The monomer–dimer gas on a three-dimensional net with coordination 3, 4 and 5

The infinite net has sites A to E in each cell (r₁,r₂,r₃). The bonds are A–B(0,−1,0), A–D, A–D(0,0,−1), B–B(1,0,0), B–C, C–D, C–E, C–E(0,0,−1), D–E, E–E(1,0,0) and their translates, where a bare letter means cell 0. Dimers cover bonds, no two sharing a site, with activity z = 2. Bound the pressure p = lim (ln Z)/N per site.

Bounds are rounded outwards (lower ones down, upper ones up). Gaps and percentages come from the printed numbers.

By Heilmann–Lieb the matching polynomial's roots are real, with squares x ≤ 4(5 − 1) = 16. So p is the mean of g(x) = ½ ln(1 + 2x), whose derivatives alternate in sign. By Godsil, ⟨xᵏ⟩ counts closed walks of length 2k on the tree of self-avoiding paths.

From A, the paths of 1, 2, … steps number 3, 9, 27, 85, 270, and the closed walks of 2, 4, … steps 3, 3² + 3×3 = 18, 3³ + 2×3×9 + 3×3² + 27 = 135, then 1142 and 10453.
From B, the paths of 1, 2, … steps number 4, 11, 33, 102, 316, and the closed walks of 2, 4, … steps 4, 4² + 2 + 3×3 = 27, 4³ + 2×4×11 + 2² + 3×3² + 33 = 216, then 1897 and 17738.
From C, the paths of 1, 2, … steps number 4, 14, 42, 126, 375, and the closed walks of 2, 4, … steps 4, 4² + 2×3 + 2×4 = 30, 4³ + 2×4×14 + 2×3² + 2×4² + 42 = 268, then 2608 and 26736.
From D, the paths of 1, 2, … steps number 4, 11, 35, 112, 333, and the closed walks of 2, 4, … steps 4, 4² + 2×2 + 3 + 4 = 27, 4³ + 2×4×11 + 2×2² + 3² + 4² + 35 = 220, then 1995 and 19392.
From E, the paths of 1, 2, … steps number 5, 17, 51, 149, 438, and the closed walks of 2, 4, … steps 5, 5² + 3×3 + 2×4 = 42, 5³ + 2×5×17 + 3×3² + 2×4² + 51 = 405, then 4166 and 44521.
With one ring of 3 bonds per cell, the mean first departs from that on the tree of all non-reversing paths at k = 3: 250 − 6×1/5 = 1244/5.

For k = 0, 1, …, the moments mₖ = ⟨xᵏ⟩ begin 1, 4, 144/5, 1244/5, 11808/5, 23768, 1244796/5, 2684028. The means of (16 − x)xᵏ begin 12, 176/5, 212, 8096/5, 70088/5, 656644/5.

A Gauss, Radau or Lobatto rule replaces the spectrum by a few weighted nodes with the same moments up to order K, fixing none, one or both ends of x's range as nodes. The others are the roots of a polynomial that is orthogonal under the weight which vanishes at those ends. The rule integrates a Hermite interpolant of g, whose remainder has one sign, so rules with a node at 0 give lower bounds and the others upper bounds.
K = 1: Lobatto gives (3/4) g(0) + (1/4) g(16), so p ≥ 0.437.
   Gauss gives g(4), so p ≤ 1.099.
K = 2: Radau gives (4/9) g(0) + (5/9) g(36/5), so p ≥ 0.759.
   Radau gives (45/49) g(44/15) + (4/49) g(16) ≈ 0.885 + 0.143, so p ≤ 1.028.
K = 3: Lobatto gives 0.3847 g(0) + 0.5858 g(265/44) + (259/8780) g(16) ≈ 0 + 0.7523 + 0.0516, so p ≥ 0.803.
   Gauss, from the roots of 80x² − 835x + 1036, gives 0.6612 g(1.439) + 0.3388 g(8.998) ≈ 0.448 + 0.499, so p ≤ 0.947.
K = 4: Radau, from the roots of 259x² − 3564x + 9551, gives 0.28837 g(0) + 0.49436 g(3.6458) + 0.21727 g(10.11) ≈ 0 + 0.5228 + 0.3319, so p ≥ 0.854.
   Radau, from the roots of 2039x² − 18700x + 18831, gives 0.5985 g(1.152) + 0.3901 g(8.020) + 0.01140 g(16) ≈ 0.358 + 0.553 + 0.020, so p ≤ 0.931.
K = 5: Lobatto, from the roots of 18831x² − 234608x + 546754, gives 0.26235 g(0) + 0.46877 g(3.1037) + 0.26441 g(9.355) + 0.0044716 g(16) ≈ 0 + 0.4629 + 0.3941 + 0.0078, so p ≥ 0.864.
   Gauss, from the roots of 13771x³ − 234076x² + 973114x − 577292, gives 0.4735 g(0.7092) + 0.3793 g(5.458) + 0.1472 g(10.83) ≈ 0.209 + 0.470 + 0.230, so p ≤ 0.909.
K = 6: Radau, from the roots of 144323x³ − 2908653x² + 16466222x − 22846881, gives 0.2120 g(0) + 0.38733 g(2.0613) + 0.29457 g(6.8023) + 0.1061 g(11.29) ≈ 0 + 0.31638 + 0.39492 + 0.16766, so p ≥ 0.878.
   Radau, from the roots of 2868773x³ − 45176823x² + 169832482x − 87144511, gives 0.4404 g(0.6075) + 0.3749 g(4.867) + 0.1830 g(10.27) + 0.001720 g(16) ≈ 0.175 + 0.445 + 0.281 + 0.003, so p ≤ 0.904.

Gaps are relative to the last row's midpoint, p ≈ 0.890, and some odd K are skipped.
K | p ≥ | p ≤ | gap/p
6 | 0.878 | 0.904 | 2.9%
7 | 0.881 | 0.897 | 1.8%
8 | 0.8863 | 0.8953 | 1.0%
10 | 0.8888 | 0.8923 | 0.39%
12 | 0.8898 | 0.8911 | 0.15%
14 | 0.89015 | 0.89067 | 0.058%
15 | 0.89020 | 0.89053 | 0.037%
These rules and 15 exact moments took 4 s. The Mayer series begins 4 − 144/5 + 4976/15 − 23616/5 ≈ −4416, with growing terms. At K = 8, knowing only x ≤ 32 gives p ≤ 0.8962, and having no ceiling p ≤ 0.8969, which multiply the gap by 1.1 and 1.2.

The covered share of the sites is ρ = ⟨zx/(1 + zx)⟩. Its derivatives in x alternate too, and the rules without the top node are Padé approximants. These are the first few.
ρ ≤ 4z/(1 + 4z) ≤ 0.8889
ρ ≥ 20z/(5 + 36z) ≥ 0.5194
ρ ≤ (320z + 1036z²)/(80 + 835z + 1036z²) ≤ 0.8117
ρ ≥ (5180z + 33984z²)/(1295 + 17820z + 47755z²) ≥ 0.6417
ρ ≤ (275420z + 2698496z² + 2886460z³)/(68855 + 1170380z + 4865570z² + 2886460z³) ≤ 0.7659
K = 15 gives 0.7206 ≤ ρ ≤ 0.7227. The Bethe approximation, which ignores rings, gives p ≈ 0.8919, and that lies 0.15% of p above the upper bound.